From DQG towards DQG+T1+T2, one inequality at a time: selenium dioxide (SeO₂), (8e, 7o)

The model geometry is C2v, with these bond lengths in Å: each Se–O 1.60. Angle: O1–Se–O2 115°. H is the Coulomb Hamiltonian of 8 electrons in the 7 natural orbitals of a ¹A₁ CASSCF/cc-pVDZ solution, with 21 inner orbitals (11 a₁, 1 a₂, 3 b₁, 6 b₂) kept full. This finite model is defined by its integrals in double precision, and its lower bounds say nothing about the continuum.

Orbitals (C2v labels; main atomic weights):
1 (b₁): π(Se–O); Se 4p 52%, O 2p 47%
2 (a₁): σ(Se–O); O 2p 59%, Se 4p 37%
3 (b₂): σ(Se–O); O 2p 79%, Se 4p 17%
4 (a₂): nonbonding π; O 2p 98%
5 (b₁): π*(Se–O); O 2p 52%, Se 4p 46%
6 (a₁): σ*(Se–O); Se 4p 38%, O 2p 34%
7 (b₂): σ*(Se–O); Se 4p 53%, O 2p 23%, non-valence 16%

The determinant Φ with occupations |2222000⟩ lies at −2549.3994 hartree. E is H's lowest singlet eigenvalue, in millihartree (mEh) from there, and −E will be called the correlation energy. Starting from the DQG lower bound, how much does each short violated inequality of type T1 or T2 buy?

Energy bounds are rounded outwards (lower ones down, upper ones up). The gaps and percentages that follow come from the printed numbers.

⟨H⟩ is linear in the one- and two-electron density matrices (the moments), so its minimum under conditions that every state obeys is a lower bound, here certified in interval arithmetic. The minimizing moments are called the optimum. With annihilators a, occupations n = a†a and their total N, ⟨B†B⟩ ≥ 0 for any linear combination B of monomials aa (D), a†a† (Q) or a†a (G). For aaa (T1) or a†aa (T2), the three-electron terms cancel in ⟨B†B + BB†⟩ ≥ 0. The moments are spin-invariant, and obey the sum rules ⟨X(N − 8)⟩ = ⟨XS_z⟩ = 0 for X = 1 or a†a.

Full CI (136 ¹A₁ functions) gives a state Ψ with the leading weights |2222000⟩ 0.899, |2220200⟩ 0.039, |2211110⟩ 0.016, |2121101⟩ 0.0073, |1122110⟩ 0.0067, |2112011⟩ 0.0067 and occupations 1.974, 1.968, 1.958, 1.891, 0.134, 0.048, 0.027. Ψ proves E ≤ −139.773 and is numerically exact, so a lower bound's gap to that is its own slack. DQG gives E ≥ −149.21, a gap of 6.8% of the correlation energy, and DQG+T1+T2 gives E ≥ −140.746 (0.70%, in 0.8 s). Each step below finds a few monomials that expose a violation in the last optimum, imposes the condition on all their combinations (a small block of its matrix), and minimizes again. Progress is given as a share of the way from DQG to DQG+T1+T2. Moments are uncertified, and those of the DQG optimum include the occupations 1.966, 1.963, 1.955, 1.879, 0.150, 0.056, 0.032.

Step 1. The optimum violates T1 on orbitals 1 [π(Se–O)], 4 [nonbonding π] and 5 [π*(Se–O)]. Take B₁ = a₄↑a₁↓a₁↑ and B₂ = a₅↓a₅↑a₄↑ (braces are anticommutators).
rounded mean of | Ψ | DQG
{B₁†, B₁} = n₁↑n₁↓n₄↑ + (1−n₁↑)(1−n₁↓)(1−n₄↑) = 1 − n₁↑ − n₁↓ − n₄↑ + n₁↑n₁↓ + n₁↑n₄↑ + n₁↓n₄↑ | 0.9263 | 0.9249
{B₂†, B₂} = n₄↑n₅↑n₅↓ + (1−n₄↑)(1−n₅↑)(1−n₅↓) | 0.0073 | 0.0062
{B₁†, B₂} = [n₄↑ + (1−n₄↑)]a†₁↑a†₁↓a₅↓a₅↑ = a†₁↑a†₁↓a₅↓a₅↑ | −0.0695 | −0.0886
In the last column the cross term's size exceeds the Cauchy–Schwarz limit √(0.9249×0.0062) = 0.0757. For B = B₁ + 8B₂, ⟨B†B + BB†⟩ = 0.9249 + 64×0.0062 − 16×0.0886 = −0.0959, against 0.2815 in Ψ. Then E ≥ −149.17, up by 0.04, and 0.5% of the way.

Step 2. The optimum violates T2 on orbitals 1 [π(Se–O)], 3 [σ(Se–O)] and 5 [π*(Se–O)]. Take B₁ = a†₃↓a₅↓a₁↑ and B₂ = a†₃↑a₅↑a₁↑.
rounded mean of | Ψ | after step 1
{B₁†, B₁} = n₁↑(1−n₃↓)n₅↓ + (1−n₁↑)n₃↓(1−n₅↓) = n₃↓ − n₁↑n₃↓ + n₁↑n₅↓ − n₃↓n₅↓ | 0.0102 | 0.0048
{B₂†, B₂} = n₁↑(1−n₃↑)n₅↑ + (1−n₁↑)n₃↑(1−n₅↑) | 0.0055 | 0.0018
{B₁†, B₂} = −[n₁↑ + (1−n₁↑)]a†₃↑a†₅↓a₅↑a₃↓ = −a†₃↑a†₅↓a₅↑a₃↓ | −0.0023 | −0.0056
In the last column the cross term's size exceeds the Cauchy–Schwarz limit √(0.0048×0.0018) = 0.0029. For B = B₁ + B₂, ⟨B†B + BB†⟩ = 0.0048 + 0.0018 − 2×0.0056 = −0.0046, against 0.0111 in Ψ. Then E ≥ −149.08, up by 0.09, and 1.5% of the way.

Step 3. The optimum violates T2 on orbitals 3 [σ(Se–O)], 4 [nonbonding π] and 5 [π*(Se–O)]. Take B₁ = a†₃↓a₅↓a₄↑ and B₂ = a†₃↑a₅↑a₄↑.
rounded mean of | Ψ | after step 2
{B₁†, B₁} = (1−n₃↓)n₄↑n₅↓ + n₃↓(1−n₄↑)(1−n₅↓) = n₃↓ − n₃↓n₄↑ − n₃↓n₅↓ + n₄↑n₅↓ | 0.0112 | 0.0057
{B₂†, B₂} = (1−n₃↑)n₄↑n₅↑ + n₃↑(1−n₄↑)(1−n₅↑) | 0.0027 | 0.0013
{B₁†, B₂} = −[n₄↑ + (1−n₄↑)]a†₃↑a†₅↓a₅↑a₃↓ = −a†₃↑a†₅↓a₅↑a₃↓ | −0.0023 | −0.0048
In the last column the cross term's size exceeds the Cauchy–Schwarz limit √(0.0057×0.0013) = 0.0027. For B = B₁ + B₂, ⟨B†B + BB†⟩ = 0.0057 + 0.0013 − 2×0.0048 = −0.0026, against 0.0093 in Ψ. Then E ≥ −149.04, up by 0.04, and 2.0% of the way.

Step 4. The optimum violates T2 on orbitals 1 [π(Se–O)], 4 [nonbonding π] and 5 [π*(Se–O)]. Take B₁ = a†₄↓a₄↑a₁↑ and B₂ = a†₁↓a₅↑a₁↑.
rounded mean of | Ψ | after step 3
{B₁†, B₁} = n₁↑n₄↑(1−n₄↓) + (1−n₁↑)(1−n₄↑)n₄↓ = n₄↓ + n₁↑n₄↑ − n₁↑n₄↓ − n₄↑n₄↓ | 0.0116 | 0.0089
{B₂†, B₂} = n₁↑(1−n₁↓)n₅↑ + (1−n₁↑)n₁↓(1−n₅↑) | 0.0020 | 0.0009
{B₁†, B₂} = −[n₁↑ + (1−n₁↑)]a†₁↓a†₄↑a₅↑a₄↓ = −a†₁↓a†₄↑a₅↑a₄↓ | −0.0038 | −0.0052
In the last column the cross term's size exceeds the Cauchy–Schwarz limit √(0.0089×0.0009) = 0.0028. For B = B₁ + 2B₂, ⟨B†B + BB†⟩ = 0.0089 + 4×0.0009 − 4×0.0052 = −0.0083, against 0.0044 in Ψ. Then E ≥ −148.85, up by 0.19, and 4.3% of the way.

Step 5. The optimum violates T2 on orbitals 2, 3 [σ(Se–O)], 4 [nonbonding π] and 6, 7 [σ*(Se–O)]. Take B₁ = a†₆↓a₇↑a₂↑, B₂ = a†₄↓a₄↑a₃↑ and B₃ = a†₆↓a₆↑a₃↑, with {B₁†, B₂} = 0.
rounded mean of | Ψ | after step 4
{B₁†, B₁} = n₂↑(1−n₆↓)n₇↑ + (1−n₂↑)n₆↓(1−n₇↑) = n₆↓ − n₂↑n₆↓ + n₂↑n₇↑ − n₆↓n₇↑ | 0.0075 | 0.0112
{B₂†, B₂} = n₃↑n₄↑(1−n₄↓) + (1−n₃↑)(1−n₄↑)n₄↓ | 0.0108 | 0.0071
{B₃†, B₃} = n₃↑n₆↑(1−n₆↓) + (1−n₃↑)(1−n₆↑)n₆↓ | 0.0078 | 0.0051
{B₁†, B₃} = [(1−n₆↓) + n₆↓]a†₂↑a†₇↑a₆↑a₃↑ = a†₂↑a†₇↑a₆↑a₃↑ | 0.0068 | 0.0074
{B₂†, B₃} = [n₃↑ + (1−n₃↑)]a†₄↑a†₆↓a₆↑a₄↓ = a†₄↑a†₆↓a₆↑a₄↓ | 0.0017 | 0.0048
For B = B₁ + B₂ − 2B₃, the last column gives ⟨B†B + BB†⟩ = 0.0112 + 0.0071 + 4×0.0051 − 4×0.0074 − 4×0.0048 = −0.0101, against 0.0155 in Ψ. Then E ≥ −148.77, up by 0.08, and 5.2% of the way.

Step 6. The optimum violates T1 on orbitals 3 [σ(Se–O)] and 6, 7 [σ*(Se–O)]. For B = a₇↑a₆↑a₃↑, {B†, B} = n₃↑n₆↑n₇↑ + (1−n₃↑)(1−n₆↑)(1−n₇↑) = 1 − n₃↑ − n₆↑ − n₇↑ + n₃↑n₆↑ + n₃↑n₇↑ + n₆↑n₇↑ has the mean 0.0005 in Ψ, but −0.0007 in that optimum. Then E ≥ −148.76, up by 0.01, and 5.3% of the way.

Step 7. The optimum violates T1 on orbitals 2, 3 [σ(Se–O)] and 6, 7 [σ*(Se–O)]. Take B₁ = a₇↑a₃↑a₂↑ and B₂ = a₇↑a₆↑a₃↑.
rounded mean of | Ψ | after step 6
{B₁†, B₁} = n₂↑n₃↑n₇↑ + (1−n₂↑)(1−n₃↑)(1−n₇↑) = 1 − n₂↑ − n₃↑ − n₇↑ + n₂↑n₃↑ + n₂↑n₇↑ + n₃↑n₇↑ | 0.0005 | 0.0004
{B₂†, B₂} = n₃↑n₆↑n₇↑ + (1−n₃↑)(1−n₆↑)(1−n₇↑) | 0.0005 | 0.0000
{B₁†, B₂} = −[n₃↑n₇↑ − (1−n₃↑)(1−n₇↑)]a†₂↑a₆↑ = (1 − n₃↑ − n₇↑)a†₂↑a₆↑ | 0.0000 | 0.0012
In the last column B₂ has a mean square of about zero, which by Cauchy–Schwarz leaves no room for such a cross term. For B = B₁ − B₂, ⟨B†B + BB†⟩ = 0.0004 + 0.0000 − 2×0.0012 = −0.0020, against 0.0010 in Ψ. Then E ≥ −148.67, up by 0.09, and 6.4% of the way.

Step 8. The optimum violates T1 on orbitals 1 [π(Se–O)], 4 [nonbonding π], 5 [π*(Se–O)] and 6, 7 [σ*(Se–O)]. Take B₁ = a₆↑a₅↑a₁↑ and B₂ = a₇↑a₅↑a₄↑.
rounded mean of | Ψ | after step 7
{B₁†, B₁} = n₁↑n₅↑n₆↑ + (1−n₁↑)(1−n₅↑)(1−n₆↑) = 1 − n₁↑ − n₅↑ − n₆↑ + n₁↑n₅↑ + n₁↑n₆↑ + n₅↑n₆↑ | 0.0049 | 0.0054
{B₂†, B₂} = n₄↑n₅↑n₇↑ + (1−n₄↑)(1−n₅↑)(1−n₇↑) | 0.0017 | 0.0010
{B₁†, B₂} = [n₅↑ + (1−n₅↑)]a†₁↑a†₆↑a₇↑a₄↑ = a†₁↑a†₆↑a₇↑a₄↑ | −0.0022 | −0.0037
In the last column the cross term's size exceeds the Cauchy–Schwarz limit √(0.0054×0.0010) = 0.0023. For B = B₁ + 2B₂, ⟨B†B + BB†⟩ = 0.0054 + 4×0.0010 − 4×0.0037 = −0.0054, against 0.0029 in Ψ. Then E ≥ −148.63, up by 0.04, and 6.9% of the way.

Some later steps, taken in the same way:
step | type | the block's lowest eigenvalue | E ≥ | of the way | gap over −E
10 | T1 | −0.0029 | −148.50 | 8.4% | 6.2%
15 | T1 | −0.0023 | −148.31 | 11% | 6.1%
20 | T2 | −0.00059 | −147.63 | 19% | 5.6%
30 | T1 | −0.00039 | −147.39 | 22% | 5.4%
40 | T2 | −0.00040 | −147.18 | 24% | 5.3%

At step 10, withdrawing the block of step 1, 2, 3, 4, 5, 6, 7 or 8 would cost under 0.01, 0.01, 0.04, 0.11, 0.09, under 0.01, 0.10 or 0.01 mEh. After step 40, the whole matrices still have an eigenvalue of −0.0047 in T1 and −0.0059 in T2.